Temple and Lehmann bounds for the field of a Gaussian charge in the d wave

In the continuum in three dimensions, H = −½∇² + V(r) in atomic units, with V(r) = −erf(0.02r)/r. Bound the lowest level E with ℓ = 2, using N-term polynomials in r times r³ e^(−0.08r) or in r² times r³ e^(−0.001r²) as reduced radial functions. Errors are relative to the binding energy.

Bounds are rounded outwards (lower ones down, upper ones up), and Temple's parameter ρ is rounded down. Errors and the gap come from the printed numbers; errors marked "under" are worst cases, rounded up.

Temple's bound, E ≥ ⟨H⟩ − σ²/(ρ − ⟨H⟩) with σ² = ⟨H²⟩ − ⟨H⟩², follows from (H − E)(H − ρ) ≥ 0. It needs a ρ above ⟨H⟩ and no higher than the rest of this sector's spectrum. Interval arithmetic shows V ≥ −0.009943 − 0.3495/r. That Coulomb potential, a constant plus ½[−b/r] with b = 0.699, adds ½[−b²/(2n + 6)²] to that constant for n nodes. It therefore has its second level at −0.009943 + ½[−(0.699/8)²] ≈ −0.013760, so take ρ = −0.0138. For reference, node counting gives −0.0149437017 < E < −0.0149437016. The tables give the N-term Ritz upper bound, that state's variance and Temple bound, and Lehmann's lower bound. Brackets give errors from the middle of the node count's interval.

For u = r³ e^(−0.08r), Hu/u = 0.24/r − 0.0032 − erf(0.02r)/r. ⟨1/r⟩ = 2/75 ≈ 0.026666667 and ⟨erf(0.02r)/r⟩ ≈ 0.017872346, so ⟨H⟩ ≈ −0.014672346. The square is 0.0576/r² − 0.001536/r + 0.00001024 − 0.48 erf(0.02r)/r² + 0.0064 erf(0.02r)/r + erf²(0.02r)/r², so ⟨H²⟩ ≈ 0.00004915200 − 0.00004096000 + 0.00001024000 − 0.00024100303 + 0.00011438302 + 0.00032604552 ≈ 0.00021785751 and σ² ≈ 2.5798×10⁻⁶. Temple subtracts (2.5798×10⁻⁶)/0.00087235 ≈ 0.002957.
With u normalized and ru added, the matrices of 1, H and H² are S ≈ [[1, 43.75], [43.75, 2187.5]], H ≈ [[−0.0146723, −0.639459], [−0.639459, −30.8675]] and G ≈ [[0.000217858, 0.00940057], [0.00940057, 0.441252]]. From the unrounded entries, Ritz's equation is λ² + 0.0256391λ + 0.000160885 ≈ 0. Lehmann's bound, the best Temple bound in the span, is the root below ρ of det(G − ρH − λ(H − ρS)), here λ² + 0.0254465λ + 0.000142004 ≈ 0.
N | Ritz | its σ² | its Temple bound | Lehmann
1 | −0.01467 (1.8%) | 2.58×10⁻⁶ | −0.0177 (18%) | −0.0177 (18%)
2 | −0.01467 (1.8%) | 2.897×10⁻⁶ | −0.0180 (20%) | −0.0172 (15%)
3 | −0.014879 (0.43%) | 4.87×10⁻⁷ | −0.01534 (2.7%) | −0.01526 (2.1%)
4 | −0.014932 (0.078%) | 3.02×10⁻⁷ | −0.01520 (1.7%) | −0.01511 (1.1%)
6 | −0.0149402 (0.023%) | 5.43×10⁻⁸ | −0.014988 (0.30%) | −0.014973 (0.20%)
8 | −0.01494336 (0.0023%) | 1.89×10⁻⁸ | −0.014960 (0.11%) | −0.0149517 (0.054%)
At N = 8 (1.6 s), the Ritz state's innermost 1% of probability carries 81% of σ², and its outermost 1% carries 3%.

For u = r³ e^(−0.001r²), Hu/u = 0.007 − 0.000002r² − erf(0.02r)/r. ⟨r²⟩ = 1750 and ⟨erf(0.02r)/r⟩ ≈ 0.0184267101, so ⟨H⟩ ≈ −0.0149267101. The square is 0.000049 − 0.000000028r² + 0.000000000004r⁴ − 0.014 erf(0.02r)/r + 0.000004r erf(0.02r) + erf²(0.02r)/r², so ⟨H²⟩ ≈ 0.000049000000 − 0.000049000000 + 0.000015750000 − 0.000257973941 + 0.000122482304 + 0.000342629752 ≈ 0.000222888115 and σ² ≈ 8.1441×10⁻⁸. Temple subtracts (8.1441×10⁻⁸)/0.0011267 ≈ 0.00007228.
Adding r²u gives S ≈ [[1, 1750], [1750, 3937500]], H ≈ [[−0.0149267, −26.2456], [−26.2456, −56181.5]] and G ≈ [[0.000222888, 0.393461], [0.393461, 810.173]]. From the unrounded entries, Ritz's equation is λ² + 0.02639530λ + 0.0001711708 ≈ 0. Lehmann's is λ² + 0.02619718λ + 0.0001679726 ≈ 0.
N | Ritz | its σ² | its Temple bound | Lehmann
1 | −0.014926 (0.12%) | 8.14×10⁻⁸ | −0.014999 (0.37%) | −0.014999 (0.37%)
2 | −0.014931 (0.085%) | 7.60×10⁻⁸ | −0.014999 (0.37%) | −0.014997 (0.36%)
3 | −0.01494341 (0.0020%) | 2.28×10⁻⁹ | −0.0149455 (0.012%) | −0.0149453 (0.011%)
4 | −0.01494357 (0.00088%) | 1.41×10⁻⁹ | −0.0149449 (0.0080%) | −0.01494470 (0.0067%)
6 | −0.0149436997 (0.000013%) | 2.86×10⁻¹¹ | −0.014943725 (0.00016%) | −0.014943723 (0.00014%)
8 | −0.01494370160 (under 7×10⁻⁷%) | 7.23×10⁻¹³ | −0.01494370224 (3.9×10⁻⁶%) | −0.01494370216 (3.4×10⁻⁶%)
At N = 8 (1.8 s), the Ritz state's innermost 1% of probability carries 9% of σ², and its outermost 1% carries 64%.

With ρ = −0.0138, the tables give at best −0.01494370216 ≤ E ≤ −0.01494370160, a gap of 3.7×10⁻⁶%.